Saturation field of competing exchange on the triakis triangular lattice with centred triangles, J = (0.8, −1, 1, 0.8)

Spins 1/2 sit on the infinite triakis triangular lattice with centred triangles. Its 2D cell has nine sites (A, B1, B2, C1 to C6), and A(1,0) is A shifted by (1,0) cells. Each cell's 27 bonds form four symmetry classes:
class 1, J₁ = 0.8: A–A(1,0), A–A(0,1), A–A(1,−1) (making a connected net)
class 2, J₂ = −1: A–B1, A–B1(−1,0), A–B1(0,−1), A–B2, A–B2(0,−1), A–B2(1,−1) (making a connected net)
class 3, J₃ = 1: A–C1, A–C1(1,−1), A–C2, A–C2(0,−1), A–C3, A–C3(0,−1), A–C4(−1,0), A–C4(0,−1), A–C5, A–C5(−1,0), A–C6, A–C6(1,0) (spokes, making a connected net)
class 4, J₄ = 0.8: B1–C2, B1–C4, B1–C5, B2–C1, B2–C3, B2–C6(0,1) (spokes, making three-arm stars)
H = Σ J Sᵢ·Sⱼ − h Σ Sᶻᵢ counts each bond once, with ħ = 1. Bound h*, the least h at which the fully polarized state is a ground state.

Bounds are rounded outwards (lower ones down, upper ones up). Gaps come from the printed bounds.

Let p₁, p₂, p₃, p₄ average the singlet projector Π = 1/4 − S·S by class, and n average ν = 1/2 − Sᶻ. A cell's energy exceeds the polarized state's by −2.4 p₁ + 6p₂ − 12p₃ − 4.8 p₄ + 9hn. Since 0 ≤ Πᵢⱼ ≤ νᵢ + νⱼ, and the antiferromagnetic couplings sum to 16.8 at A, 2.4 at B1 and 2.8 at C1, h* ≤ 16.8.

Give a magnon, or one flipped spin, the amplitudes u = 10, 1, −1, 0, 0, 0, 0, −2, −2 on A, B1, B2, C1, C2, C3, C4, C5, C6, changing sign with each step along the second axis. A bond's Π is then (Δu)²/2, and by class Σ(Δu)² is 2 × 20² = 800, 4 × 9² + 2 × 11² = 566, 8 × 10² + 4 × 12² = 1376 and 4 × 1² + 2 × 3² = 22. So h* ≥ (0.8 × 800 − 566 + 1376 + 0.8 × 22)/(2 × 110) = 3669/550 > 6.670.

This optimized state lies below the polarized one for h under its entry, by interval arithmetic.
state | h* ≥
one magnon, with Bloch phases (120°, −120°) per cell | 6.874
A search for compact bound states of two, three or four magnons found none that beats one magnon.

Spread the coefficients of −2.4 p₁ + 6p₂ − 12p₃ − 4.8 p₄ + 9hn over a cluster to make an operator W, perhaps with added terms whose weights cancel over equivalent places. If W ≥ 0, then summing its symmetry copies shows that no state lies below the polarized one, so h* ≤ h. Here is one of 12 clusters tried with tuned weights, the best trade-off of bound and simplicity in its size range:
I, B1 with five of its six neighbours: B1, A, A(1,0), A(0,1), C2, C5
The table has the best h at which a search by Newton's method certified each, to 0.001, with the number of free weights in brackets.
cluster | sites | equal weights | tuned weights | added pair terms | added three-site terms | gap relative to 6.874 | seconds
I | 6 | 9.348 | 6.875 (4) | 6.875 (10) | 6.875 (24) | 0.015% | 0.4

At h = 6.88, number the sites of I from 1 to 6 and share out these weights evenly:
Π, class 1, total −2.4: −1.78 over 2–3, 2–4; −0.62 over 3–4
Π, class 2, total 6: 1.85 over 1–2; 4.15 over 1–3, 1–4
Π, class 3, total −12: −6 over 2–5, 2–6; −6 over 3–6, 4–5
Π, class 4, total −4.8: −4.8 over 1–5, 1–6
ν, A sites, total 6.88: 3.55 over 2; 3.33 over 3, 4
ν, B sites, total 13.76: 13.76 over 1
ν, C sites, total 41.28: 41.28 over 5, 6
With 1 to 6 flipped spins, W's lowest levels are 0.00063, 0.88, 3.0, 12, 36, 62. Interval Cholesky factorization proves W ≥ 0.00063 outside the polarized state, where it vanishes, so h* ≤ 6.88. The table's 6.875 comes from a separate certificate at that h, with the weights tuned to seven decimals.

The best upper bound is the table's entry for I with tuned weights, whose certificate isn't printed. So 6.874 ≤ h* ≤ 6.875. The two sides are only 0.001 apart.